The Hartree–Fock weight in quartet MgC⁺, from energy moments

MgC⁺ has a bond of 2.00 Å, with z pointing from Mg to C. Ĥ is the Coulomb Hamiltonian of 5 electrons (12 more are frozen) in 8 orbitals: 5σ² 6σ¹ 2π² of Hartree–Fock (ROHF) in cc-pVTZ, and the 4 virtual combinations closest to the ANO-RCC-MB space. Its rounded integrals define a finite-basis problem, not the continuum one. Energies are in mEh, with totals counted from E(ROHF) = −237.086 Eh. The spin-averaged Fock levels are 5σ −864 (75% on C), 6σ −343 (88% on C), 2π −285 (92% on C), 7σ −227 (91% on Mg), 3π −98 (92% on Mg) and 8σ 81 (72% on Mg). Percentages are uncertified weights of orbitals on atoms and, below, of vectors in excitations i → a of the ROHF determinant (only the largest are listed).

ψ is the lowest of 144 ⁴A₂ states (in C₂v), with energy E₀. Bound w = |⟨Φ|ψ⟩|², for the ROHF determinant Φ, from its Lanczos coefficients a_k (diagonal) and b_k, which encode its energy moments, and a sharp floor under the second level. Bounds are rounded outwards. Widths are taken from the printed bounds; other table entries, intermediate steps and diagnostics use unrounded values.

As exceptions, (V/D)², the share of the variance and the share of the slack come from the printed numbers.

The second ⁴A₂ level (75% 6σ → 7σ), rounded down, is β = 99. A verified Cholesky factorization of Ĥ − β plus a rank-one term proves that only ψ lies below it (this step needs the whole matrix, and is not timed below). So w is Φ's whole weight below 99. These are the heaviest excitations in ψ, each with the norm V and mean energy D of its part of ĤΦ, and the first-order weight (V/D)² (all uncertified):
excitation | coupling V | energy D | (V/D)² | weight in ψ
5σ → 7σ | 29 | 483 | 0.0036 | 0.0049
6σ → 7σ | 0 | – | 0 | 0.0045
6σ 2π → 7σ 3π | 34 | 708 | 0.0023 | 0.0043
5σ 2π → 6σ 3π | 37 | 593 | 0.0039 | 0.0040
5σ 2π → 3π 8σ | 56 | 1043 | 0.0029 | 0.0035

Their V² make up 37% of the variance, b₁² = 132.37². With a₁ = 0, Cantelli's inequality gives w ≥ 99²/(99² + 132.37²) ≈ 0.358. Next, a₂ = 943.11, so the Ritz values are 471.555 ∓ √(471.555² + 132.37²) = −18.23 and 961.34. As E₀ is below the first, averaging (Ĥ − 961.34)² in Φ gives w ≤ (132.37² + 961.34²)/979.57² ≈ 0.982 (Gauss). For the other side, the pivots of the Lanczos matrix minus β start from d₁ = −99, with d₂ = 943.11 − 99 + 132.37²/99 = 1021.1. Closing the chain with a* = β + b₂²/d₂ = 99 + 449.23²/1021.1 = 296.6 makes β an eigenvalue, with the levels −44.3, 99 and 1185 (Gauss–Radau) and the lowest eigenvector (1, −0.3347, 0.4410). No spectrum with these moments has less weight below β (Chebyshev–Markov–Stieltjes), so w ≥ 1/(1 + 0.3347² + 0.4410²) ≈ 0.765.

Repeating this for 10 steps (0.5 ms to find a_k and b_k), the lowest levels also enclose E₀ (Lehmann, Ritz). The last column uses the uncertified w = 0.95716:
k | a_k | b_k | d_k | a* | E₀ ≥ | E₀ ≤ | w ≥ | w ≤ | width/(1 − w)
1 | 0 | 132 | −99 | −78 | −177.0 | 0 | 0.358 | 1 | 15
2 | 943 | 449 | 1021 | 297 | −44.4 | −18.2 | 0.765 | 0.982 | 5.1
3 | 1447 | 828 | 1150 | 695 | −29.6 | −21.1 | 0.882 | 0.973 | 2.1
4 | 2101 | 1073 | 1406 | 918 | −25.6 | −22.2 | 0.926 | 0.968 | 0.98
5 | 2328 | 1136 | 1410 | 1015 | −24.2 | −22.6 | 0.943 | 0.965 | 0.51
6 | 1867 | 784 | 853 | 820 | −23.62 | −22.97 | 0.950 | 0.962 | 0.28
7 | 1643 | 862 | 823 | 1001 | −23.46 | −23.14 | 0.9537 | 0.9600 | 0.15
8 | 2272 | 1257 | 1271 | 1342 | −23.38 | −23.20 | 0.9551 | 0.9589 | 0.089
9 | 2845 | 1002 | 1502 | 767 | −23.316 | −23.244 | 0.9564 | 0.9583 | 0.044
10 | 1637 | 934 | 870 | 1101 | −23.297 | −23.261 | 0.95693 | 0.95792 | 0.023

At k = 3, 83% of the slack is in the lower bound, whose spectrum puts 0.10 at 99. The true second level has 0.0052, and the heaviest excited levels have 0.0052 at 100 (75% 6σ → 7σ), 0.0089 at 226 (37% 5σ → 7σ) and 0.0059 at 511 (31% 5σ 2π → 6σ 3π), uncertified. Lowering β to 38 or 1 would leave w ≥ 0.704 or 0.259. Knowing E₀ = −23.29 would give Eckart's w ≥ 99/122.29 ≈ 0.809, and Gordon's w ≤ 1/(1 + (23.29/132.37)²) ≈ 0.970, and then [0.931, 0.964] at k = 2, [0.948, 0.961] at k = 3 and [0.9534, 0.9593] at k = 4.

Varying Mg–C, with new orbitals each time:
Mg–C | b₁ | a₂ | b₂ | β | w ≥ (Cantelli) | w at k = 2 | w later | heaviest excitation
1.70 Å | 125 | 1040 | 470 | 131 | 0.522 | [0.856, 0.987] | [0.9690, 0.9738] at k = 6 | 0.34% 5σ 2π → 3π 8σ
2.00 Å | 132 | 943 | 449 | 99 | 0.358 | [0.765, 0.982] | [0.9551, 0.9589] at k = 8 | 0.49% 5σ → 7σ
2.30 Å | 141 | 811 | 417 | 65 | 0.175 | [0.595, 0.973] | [0.9365, 0.9395] at k = 9 | 1.1% 5σ → 7σ
2.70 Å | 130 | 789 | 248 | 63 | 0.189 | [0.780, 0.975] | [0.9358, 0.9390] at k = 10 | 0.91% 6σ 2π → 7σ 3π
3.20 Å | 124 | 777 | 136 | 81 | 0.300 | [0.927, 0.977] | [0.9688, 0.9724] at k = 6 | 1.0% 5σ² → 8σ²

So w falls at each step up to 2.30 Å.